Weighted cluster bounds for the Kondo lattice model on the square lattice of columnar dimers at n = 1

Spin-½ electrons move on an infinite two-dimensional lattice with sites A and B in each cell. Each site i also has a localized spin ½, labelled i′. Each cell's bonds, with the far end's cell offset in brackets, are of three types:
  α (dimers): A–B, with t = 1
  β (between dimers): B–A(1,0), with t = 0.3
  γ (between dimers): A–A(0,1), B–B(0,1), with t = 0.3
Each site has four bonds.

  H = −Σ_bonds t T_ij + Σ_sites J_K S_i·S_i′,

with T_ij = Σ_σ (c†_iσ c_jσ + h.c.) and S_i the spin at i. Here J_K = −8. There is n = 1 electron per site, and e is the ground-state energy per site. How well do clusters of 2 to 5 sites, and stars, bound e from below?

Bounds are rounded outwards (lower ones down, upper ones up), and levels are rounded down unless marked “about”. Gaps and percentages come from the printed numbers.

Single bonds. Sharing each site's terms equally among its bonds writes H as a sum of two-site operators h.
  α, 1 per cell: h = −T_12 − 2(S_1·S_1′ + S_2·S_2′). With N = 0 to 4 electrons the lowest levels are 0, −1.5, 0.5 − 0.5√33 ≥ −2.3723, −1.5 and 0.
  β, 1 per cell: h = −0.3 T_12 − 2(S_1·S_1′ + S_2·S_2′). The levels are 0, −0.8, −1.2245, −0.8 and 0.
  γ, 2 per cell: the same h as β.
The minima add, so e ≥ [−2.3723 − 1.2245 + 2 × (−1.2245)]/2 = −3.0229.

Stars. Give each site its own terms and half of each of its bonds. Its neighbours then enter through a single orbital 2, with hopping ½√(Σt²).
  Σt² = 1² + 3 × 0.3², so h = −√0.3175 T_12 − 8 S_1·S_1′, with lowest levels 0, −1 − 0.05√527 ≥ −2.1479, −2.4028, −1 − 0.05√527 ≥ −2.1479 and 0 for N = 0 to 4.
So e ≥ 2 × (−2.4028)/2 = −2.4028.

Upper bounds come from trial states. Uncorrelated sites, filled at random so as to minimize just the on-site terms, have energy −2. A Fermi sea among frozen local spins (hardly any net spin) gives e ≤ −2.2858. Separate strips holding 3/4 of the bonds, in matrix-product states of bond dimension 50, give e ≤ −2.3396. A gap is the distance from a lower bound to −2.3396, relative to the energy −2 + 2.3396 = 0.3396 gained over the uncorrelated sites.

Anderson's clusters. Averaging a ground state over the lattice's symmetries keeps its energy and gives equivalent terms equal means. All sites are equivalent. So if a cluster operator h has the same total coefficient, for each type of term, as one cell of H, then 2e = ⟨h⟩, which is at least the lowest level λ of h over all sectors of particle number and Sᶻ. Particle–hole symmetry makes a chemical potential unnecessary. A cluster's means refer to the lowest state of h, or to a mixture if there are several. Several clusters (I, II, …) may share h, and then their λ add. In equal sharing, each of them counts once for every symmetric copy that it has per cell. The table gives the lower bound on e when each total is shared equally, and when the shares are optimized. Sites are named by position, so B10 is site B of cell (1,0).
row | sites | shape | bonds | largest sector | equal weights | optimized | gap | seconds
(a) | A00 B00 A01; A00 B00 A10 | path; path | 1α 1γ; 1α 1β | 56 | −2.6365 | −2.5394 | 59% | 0.1
(b) | A00 B00 B01 A10 | star | 1α 1β 1γ | 346 | −2.6316 | −2.4447 | 31% | 0.4
(c) | A00 B00 A01 B01 A10 | 4-ring, one dangling site | 2α 1β 2γ | 2252 | −2.4578 | −2.3950 | 16% | 4
(d) | B00 A01 B01 B02 A11 | star | 1α 1β 2γ | 2252 | −2.6465 | −2.3947 | 16% | 6
With equal weights (d) loses to some smaller cluster. Optimized, (b) with 4 sites beats every equal-weight row. At equal size, optimized (d) beats (c) despite having fewer bonds.

Number the sites as listed, from 1. Row (a) has bonds α 12, γ 13 in I and α 12, β 23 in II. Its optimized weights round to
  h on I = −0.67 T_12 − 0.6 T_13 − 9.82 S_1·S_1′ − 0.54 S_2·S_2′ − 0.31 S_3·S_3′.
  h on II = −0.33 T_12 − 0.3 T_23 − 0.27 S_1·S_1′ − 4.91 S_2·S_2′ − 0.15 S_3·S_3′.
With 0, 1, 2, … electrons the lowest levels are about 0.00, −2.76, −3.30, −3.390, −3.30, −2.76, 0.00 on I; 0.00, −1.38, −1.646, −1.689, −1.646, −1.38, 0.00 on II. The proved minima give e ≥ [−3.3899 − 1.6889]/2 = −2.5394.

Row (b) has bonds α 12, β 24, γ 23. Its optimized weights round to
  h = −T_12 − 0.3 T_24 − 0.6 T_23 − 1.47 S_1·S_1′ − 14.34 S_2·S_2′ − 0.19 S_3·S_3′.
The levels are about 0.00, −3.98, −4.81, −4.884, −4.889, −4.884, −4.81, −3.98, 0.00. The proved minimum gives e ≥ −4.8893/2 ≥ −2.4447.

Row (d) has bonds α 23, β 35, γ 13 34. In its certificate, h is the sum over rows of the coefficient times the average of the operators.
operators | equal share | mean at equal shares (uncertified) | optimized coefficient, rounded
S_i·S_i′, total −16:
  S_1·S_1′, S_4·S_4′ | 2/5 | 0.24 | 0
  S_2·S_2′ | 1/5 | 0.17 | −2.02
  S_3·S_3′ | 1/5 | 0.16 | −13.98
  S_5·S_5′ | 1/5 | 0.24 | 0
The terms that leave no choice add −T_23 − 0.3 T_35 − 0.6(T_13 + T_34)/2.
The levels are about 0.00, −3.86, −4.762, −4.789, −4.789, −4.789, −4.789, −4.789, −4.762, −3.86, 0.00. The proved minimum gives e ≥ −4.7894/2 = −2.3947. Equal weights let ⟨S_5·S_5′⟩ exceed ⟨S_3·S_3′⟩ by 0.08, and the optimum brings both to about 0.21.

Reweighting (d) gains 0.2518, or 82% of its gap at equal weights.

The gap 0.0551 of (d) splits among the terms of H by the difference of their uncertified means:
term | coefficient per site | mean in the bound | in the best trial state | part of the gap
T_ij on α bonds | −0.5 | 1.0934 | 1.1258 | −0.016
T_ij on β bonds | −0.15 | 0.3406 | 0.0000 | 0.051
T_ij on γ bonds | −0.3 | 0.3406 | 0.0984 | 0.073
S_i·S_i′ | −8 | 0.2118 | 0.2184 | −0.053

Result: −2.3947 ≤ e ≤ −2.3396, a gap of 16%. The lower bound comes from row (d), as worked above. The best mean-field energy found, −2.2858, is too high by 0.0538 to 0.1089.